Relaxation rate of a facilitated spin chain

In equilibrium the sites of an infinite chain independently hold 0 or 1, with probabilities 4/5 and 1/5. Site i is redrawn at rate 1 if all of {i + 1, i + 2} are 1, and is frozen otherwise. Bound the generator's gap Δ.

All bounds are rounded outwards (lower ones down, upper ones up). The percentage after “at least” comes from the printed bounds, and is rounded down.

Minus the generator is H = Σhᵢ, where hᵢ = g(1 − average over site i), and the rate g depends on the context, which is written with a dot for that site. A site with 11 on its right is always mobile, so that string can spread to free any site, and only constants are invariant.

On 2 free sites (in parentheses) between fixed ones, the nonzero blocks of H are
(00,01,10,11)11: [[1,−1,0,0], [−4,5,0,−1], [0,0,1,−1], [0,−4,−4,8]]/5, characteristic polynomial x(x − 1)(5x² − 10x + 1), eigenvalues 0, (5 − 2√5)/5, 1, (5 + 2√5)/5
(01,11)10: [[1,−1], [−4,4]]/5, eigenvalues 0, 1

On 3 free sites, the nonzero blocks of H are
(000,001,010,011,100,101,110,111)11: [[1,−1,0,0,0,0,0,0], [−4,5,0,−1,0,0,0,0], [0,0,1,−1,0,0,0,0], [0,−4,−4,9,0,0,0,−1], [0,0,0,0,1,−1,0,0], [0,0,0,0,−4,5,0,−1], [0,0,0,0,0,0,1,−1], [0,0,0,−4,0,−4,−4,12]]/5, characteristic polynomial x(x − 1)(5x² − 10x + 1)(125x⁴ − 500x³ + 450x² − 60x + 1), eigenvalues 0, 0.0194, (5 − 2√5)/5, 0.137, 1, …
(001,011,101,111)10: [[1,−1,0,0], [−4,5,0,−1], [0,0,1,−1], [0,−4,−4,8]]/5, characteristic polynomial x(x − 1)(5x² − 10x + 1), eigenvalues 0, (5 − 2√5)/5, 1, (5 + 2√5)/5
(011,111)00 (and 1 more with this spectrum): [[1,−1], [−4,4]]/5, eigenvalues 0, 1

Upper bounds. A test function Σₓe^(ikx)uₓ gives Δ ≤ f/S, its Dirichlet form over its variance, per site. Below, [w] is 1 where the string w occurs and 0 elsewhere. For u = [000000] at k = 0, f sums probability × rate × |change|² over one direction of each move that contributes: 00000(1→0)11 0.002621 × 4/5 × 1. S is the Fourier sum of the covariances at all distances, and both come from unrounded values. The best few distinct bounds from each length of string, with k the best multiple of π/2 or π/3 for each u:
u | mean | covariance at distance 0, 1, … | k | S | f | Δ ≤
[0] | 4/5 | 4/25 | 0 | 4/25 | 4/625 | 1/25
[00] | 16/25 | 144/625, 64/625 | 0 | 272/625 | 16/3125 | 1/85
[10] | 4/25 | 84/625, −16/625 | π | 116/625 | 4/3125 | 1/145
[000] | 64/125 | 0.250, 0.147, 0.0655 | 0 | 2112/3125 | 64/15625 | 1/165
[010] | 16/125 | 0.112, −256/15625, 64/15625 | π | 2384/15625 | 16/15625 | 1/149
[0000] | 256/625 | 0.242, 0.160, 0.0944, 0.0419 | 0 | 325888/390625 | 256/78125 | 5/1273
[00000] | 1024/3125 | 0.220, 0.155, 0.102, 0.0604, … | 0 | 8877056/9765625 | 1024/390625 | 25/8669
[000000] | 0.262 | 0.193, 0.141, 0.0991, 0.0655, … | 0 | 0.9162 | 0.002097 | 0.00229
Optimizing u on 2, 3, 7, 9 sites (2, 4, 64, 256 parameters, 0.3 s) gives Δ ≤ 0.00687, 0.00390, 0.000311, 0.000156.

Lower bounds. Let εₘ be the least nonzero level of m consecutive terms with the worst fixed boundary. Terms more than 2 apart commute, so their products are ≥ 0, and ‖h‖ ≤ 1. Squaring the block and adding its translates, as Knabe did, then gives Δ ≥ (mεₘ − 2²)/(m − 2), which no length below makes positive. More flexibly, a semidefinite program makes Σᵢⱼhᵢhⱼ/(m − |i − j|) − γΣhᵢ/m + Y⊗1 − 1⊗Y ≥ 0 on the block, where Y acts on the excited states of m − 1 terms, within each class of strings that they connect. Over all translates Y cancels and only distant products are missing, so H² ≥ γH and Δ ≥ γ.
m | largest matrix | εₘ ≥ | that boundary | unknowns in Y | γ | seconds
3 | 8 | 0.0194 | …11 | 7 | fails (≈ −1.0) | 0.01
4 | 16 | 0.00467 | …11 | 36 | fails (≈ −0.29) | 0.02
5 | 32 | 0.00232 | …11 | 163 | fails (≈ −0.10) | 0.06
6 | 64 | 0.00114 | …11 | 695 | fails (≈ −0.059) | 0.3
7 | 128 | 0.000599 | …11 | 2874 | fails (≈ −0.029) | 8
8 | 256 | 0.000347 | …11 | – | not run | 0.08
9 | 512 | 0.000236 | …11 | – | not run | 0.4

So Δ ≤ 0.000156, and none of these lower bounds is positive. The level ε₉ exceeds Δ by at least 51%.